Two-sided Dirac bounds for a quark with scalar confinement

In the continuum in three dimensions (ħ = c = 1, unit mass), the radial Dirac equations are G′ + κG/r = (1 + S + E − V)F and F′ − κF/r = (1 + S − E + V)G, with V = −0.8/√(r² + 1) and S = 0.05r^(3/2). Bound the lowest level above −1 for κ = −1, κ = −2 and κ = 1. Errors are relative to E.

Bounds are rounded outwards (lower ones down, upper ones up). Errors come from the printed numbers.

Eliminating F shows that Q = ∫[(G′ + κG/r)²/(1 + S + E − V) + (1 + S − E + V)G²] dr vanishes on an eigenfunction. Its denominator is positive for E > −1, as V ≤ S. Completing the square with any guess y(r) for −F/G gives Q ≥ ∫(1 + y²)(L − E)G² dr, where L = V + ((1 + S)(1 − y²) + y′ − 2κy/r)/(1 + y²). So E ≥ inf L. Since Q falls as E rises, any G with Q < 0 at a trial energy puts a level below it (Talman's minimax). Averages are taken in G². From a simple start, and with coefficients from convex optimization, each step adds the term that does best and can be rounded and proved in interval arithmetic, with near ties going to the shorter formula. A few of the others, picked by rank, are compared with it, using unrounded and uncertified optima. The tables give L at a few radii, the lower bound's error, and the time to round and prove it. Errors are measured from the middle of a validated node count's interval.

Take κ = −1.
1. With y = 0.3, L = V + (0.91(1 + S) + 0.6/r)/1.09 ≥ 0.831, tightest at r ≈ 1.4.
2. Adding e^(−0.5r) removes 95% of the error. That gain would be 98% as large with r e^(−0.2r) and 45% with r/(0.04 + r²). With y = 0.504 − 0.485e^(−0.5r), y′ + 2y/r = 1.008/r + 0.2425(r − 4)e^(−0.5r)/r and L ≥ 0.9376, tightest at r ≈ 0.84 and 2.5.
3. Adding r e^(−5r) removes 37% of the error. That gain would be 79% as large with r/(2 + r) and 26% with 1/(0.2 + r). With y = 0.5 − 0.481e^(−0.5r) − 0.188r e^(−5r), y′ + 2y/r = 1/r + 0.2405(r − 4)e^(−0.5r)/r + 0.188(5r − 3)e^(−5r) and L ≥ 0.9396, tightest at r ≈ 0.20, 0.93 and 2.4.
A node count gives 0.943027 < E < 0.943028.
step | L(0.4) | L(0.98) | L(1.8) | L(2.8) | L(4) | error | time
1 | 1.479 | 0.866 | 0.853 | 0.958 | 1.112 | 12% | 10 ms
2 | 0.9718 | 0.9384 | 0.9411 | 0.9387 | 0.9660 | 0.58% | 70 ms
3 | 0.9474 | 0.9397 | 0.9413 | 0.9413 | 0.9708 | 0.36% | 0.2 s
G = r e^(−0.78r) has ⟨V + S⟩ ≈ −0.27231 and ⟨0.78²/(1.968 + S − V)⟩ ≈ 0.23989, whose sum is below −0.032, so E ≤ 0.968 (2.6%). G = r e^(−1.46√(r² + 9)) has ⟨V + S⟩ ≈ −0.2866707 and ⟨(1.46r/√(9 + r²))²/(1.94373 + S − V)⟩ ≈ 0.2303916, whose sum is below −0.05627, so E ≤ 0.94373 (0.074%). The Schrödinger equation gives about 0.9937, rest mass included, which these bounds exclude even without the node count.

Take κ = −2.
1. With y = 0.3, L = V + (0.91(1 + S) + 1.2/r)/1.09 ≥ 1.14, tightest at r ≈ 2.3.
2. Adding 1/(5 + r) removes 97% of the error. That gain would be 99% as large with e^(−0.2r). With y = 0.84 − 3.982/(5 + r), y′ + 4y/r = 3.36/r − 3.982(20 + 3r)/(r(5 + r)²) and L ≥ 1.2066, tightest at r ≈ 1.4 and 3.2.
3. Adding r e^(−r) removes 43% of the error. That gain would be 91% as large with r/(25 + r²). With y = 0.888 − 4.44/(5 + r) + 0.062r e^(−r), y′ + 4y/r = 3.552/r − 4.44(20 + 3r)/(r(5 + r)²) + 0.062(5 − r)e^(−r) and L ≥ 1.2076, tightest at r ≈ 1.2 and 3.1.
A node count gives 1.208946 < E < 1.208947.
step | L(0.9) | L(1.7) | L(2.6) | L(3.7) | L(5) | error | time
1 | 1.499 | 1.169 | 1.146 | 1.221 | 1.365 | 5.7% | 20 ms
2 | 1.2183 | 1.2076 | 1.2075 | 1.2078 | 1.2220 | 0.19% | 0.1 s
3 | 1.2098 | 1.2086 | 1.2080 | 1.2086 | 1.2179 | 0.11% | 0.2 s
G = r² e^(−0.91r) has ⟨V + S⟩ ≈ −0.06757 and ⟨0.91²/(2.23 + S − V)⟩ ≈ 0.29751, whose sum is below 0.23, so E ≤ 1.23 (1.7%). G = r² e^(−1.61√(r² + 16)) has ⟨V + S⟩ ≈ −0.0763299 and ⟨(1.61r/√(16 + r²))²/(2.20942 + S − V)⟩ ≈ 0.2857470, whose sum is below 0.20942, so E ≤ 1.20942 (0.039%).

Take κ = 1.
1. With y = −1.02/r + 0.3, y′ − 2y/r = 3.06/r² − 0.6/r and L ≥ 1.118, tightest at r ≈ 2.4.
2. Adding e^(−0.2r) removes 99% of the error. That gain would be 99% as large with r e^(−0.1r). With y = −0.9978/r + 0.713 − 0.7151e^(−0.2r), y′ − 2y/r = 2.9934/r² − 1.426/r + 0.14302(10 + r)e^(−0.2r)/r and L ≥ 1.20378, tightest at r ≈ 1.4 and 3.2.
3. Adding r/√(25 + r²) removes 57% of the error. That gain would be 75% as large with r e^(−r). With y = −0.9968/r + 0.9 − 0.9062e^(−0.2r) − 0.15894r/√(25 + r²), y′ − 2y/r = 2.9904/r² − 1.8/r + 0.18124(10 + r)e^(−0.2r)/r + 0.15894(25 + 2r²)/(25 + r²)^(3/2) and L ≥ 1.20408, tightest at r ≈ 1.8 and 3.8.
A node count gives 1.204307 < E < 1.204308.
step | L(0.6) | L(1.5) | L(2.4) | L(3.5) | L(5) | error | time
1 | 1.516 | 1.211 | 1.119 | 1.186 | 1.376 | 7.2% | 90 ms
2 | 1.20426 | 1.20380 | 1.20407 | 1.20391 | 1.21103 | 0.044% | 0.2 s
3 | 1.20466 | 1.20420 | 1.20423 | 1.20411 | 1.20568 | 0.019% | 0.3 s
G = r² e^(−0.93r) has ⟨V + S⟩ ≈ −0.08068 and ⟨(3/r − 0.93)²/(2.223 + S − V)⟩ ≈ 0.30285, whose sum is below 0.223, so E ≤ 1.223 (1.6%). G = r² e^(−1.67√(r² + 16)) has ⟨V + S⟩ ≈ −0.0893855 and ⟨(3/r − 1.67r/√(16 + r²))²/(2.20524 + S − V)⟩ ≈ 0.2946230, whose sum is below 0.20524, so E ≤ 1.20524 (0.077%).

Without the node counts, the best bounds above put E(−2) − E(−1) between 0.2638 and 0.2699, and E(1) − E(−2) between −0.0054 and −0.0023, which fixes the sign of this spin–orbit splitting.